The one-dimensional soft-Coulomb model of H₃⁺

Two electrons on a continuous line repel by w(r) = 1/√(r² + 2.25), in atomic units. Fixed nuclei of charges 1, 1 and 1 at x = −2.25, 0.75 and 2.25 attract each with v(x) = −1/√((x + 2.25)² + 2.25) − 1/√((x − 0.75)² + 2.25) − 1/√((x − 2.25)² + 2.25). E is the lowest triplet, and E′ the second triplet. Nuclear repulsion is not included.

Bounds, including those on v, orbital energies and Onsager's cost, are rounded outwards (lower ones down, upper ones up). Gaps and the percentage recovered come from the printed numbers.

Cutting the line at ±15 with Neumann conditions can only lower E, and v ≥ −0.206 outside. With one or two electrons out there, their repulsion dropped and the rest bounded as below, the energy is at least −1.270 − 0.206 = −1.476 or −2 × 0.206 = −0.412. So a lower bound for |x| < 15 holds on the whole line, up to −1.476.

At the nuclei, v(−2.25) = −2/3 − 1/√11.25 − 1/√22.5 = −1.176, v(0.75) = −1/√11.25 − 2/3 − 1/√4.5 = −1.436 and v(2.25) = −1/√22.5 − 1/√4.5 − 2/3 = −1.349. Inside the cuts, orbitals 1 to 6 have energies of at least −1.270, −0.998, −0.748, −0.535, −0.399, −0.305. Dropping w gives E ≥ −1.270 − 0.998 = −2.268.

Onsager: w is positive definite, so the two electrons with countercharges 0.7, 0.5 and 0.6 at −2.25, 0.75 and 2.25 have energy ≥ 0, self-terms included. In place of their repulsion, v becomes −0.3/√((x + 2.25)² + 2.25) − 0.5/√((x − 0.75)² + 2.25) − 0.4/√((x − 2.25)² + 2.25), at a cost of ½(2 + 0.7² + 0.5² + 0.6²)w(0) + 0.3w(1.5) + 0.35w(3) + 0.42w(4.5) ≤ 1.368. The new levels inside the cuts give E ≥ −0.494 − 0.310 − 1.368 = −2.172, recovering 33% of w's effect (about 0.295).

A preliminary trial state gives E ≤ −1.97. Bazley's inequality w ≥ P[P(w + c)⁻¹P]⁻¹P − c holds for any projection P and shift c > 0. If P keeps the orbital products with energy under the cutoff −1.97 + c, all others stay at or above −1.97, and a finite matrix gives the bound. For the orbitals (1,2) alone, ⟨w⟩ ≈ 0.387 − 0.074 ≈ 0.313 would become 1/2.028 − 0.2 ≈ 0.293 at c = 0.2. The cutoff −1.77 keeps (1,2), (1,3) and (1,4), where 1/(w + 0.2) ≈ [[2.028, −0.094, 0.172], [−0.094, 2.051, −0.083], [0.172, −0.083, 2.299]]. From unrounded entries and orbital energies, H becomes [[−1.970, 0.021, −0.036], [0.021, −1.728, 0.016], [−0.036, 0.016, −1.566]], which gives −1.976. The best trial state's main configurations in the first eight orbitals have these uncertified weights.
orbitals | energy | in that matrix's lowest state | in the best trial state
(1,2) | −1.270 − 0.998 = −2.268 | 0.9832 | 0.9594
(2,3) | −0.998 − 0.748 = −1.746 | left out | 0.0211
(1,4) | −1.270 − 0.535 = −1.805 | 0.0084 | 0.0093
(1,3) | −1.270 − 0.748 = −2.018 | 0.0084 | 0.0088
(3,4) | −0.748 − 0.535 = −1.283 | left out | 0.0004
(2,5) | −0.998 − 0.399 = −1.397 | left out | 0.0003
(1,6) | −1.270 − 0.305 = −1.575 | left out | 0.0003
all others | – | under 0.0005 | 0.0004

Rayleigh–Ritz with walls at ±15 gives upper bounds, and gaps are relative to w's effect, 0.295.
c | cutoff | Neumann states | lower | upper | gap | time
0.2 | −1.77 | 3 | −1.976 | −1.960 | 5.4% | 30 ms
0.5 | −1.47 | 9 | −1.9737 | −1.9720 | 0.58% | 30 ms
1 | −0.97 | 25 | −1.97328 | −1.97291 | 0.13% | 30 ms
2 | 0.03 | 88 | −1.973190 | −1.973142 | 0.016% | 50 ms
5 | 3.03 | 306 | −1.9731785 | −1.9731766 | 0.00064% | 0.11 s
At the fixed cutoff 0.03, c = 0.1 gives −1.973385, c = 1 gives −1.973223, c = 2 gives −1.973190 and c = 2.2 gives only the omitted states' 0.03 − 2.2 = −2.17. Altogether −1.9731785 ≤ E ≤ −1.9731766.

The same method encloses the other state.
state | bound without w (inside the cuts) | main orbitals and weight | lower | upper | minus E
second triplet | −2.018 | (1,3), 93% | −1.7286165 | −1.7286142 | [0.2445601, 0.2445643]

Moving the three nuclei gives:
spacings | nuclear repulsion | that plus E | E′ − E
2, 0.5 | w(0.5) + w(2) + w(2.5) = 1.3755 | [−0.77414, −0.77413] | [0.27684, 0.27686]
2.5, 1 | w(1) + w(2.5) + w(3.5) = 1.1603 | [−0.90449, −0.90448] | [0.26713, 0.26715]
3, 1.5 | w(1.5) + w(3) + w(4.5) = 0.98036543 | [−0.9928131, −0.9928111] | [0.2445601, 0.2445643]
3.5, 2 | w(2) + w(3.5) + w(5.5) = 0.8380 | [−1.04264, −1.04263] | [0.21421, 0.21423]
4.5, 3 | w(3) + w(4.5) + w(7.5) = 0.6397 | [−1.06800, −1.06799] | [0.15090, 0.15092]
The total falls at each step outwards.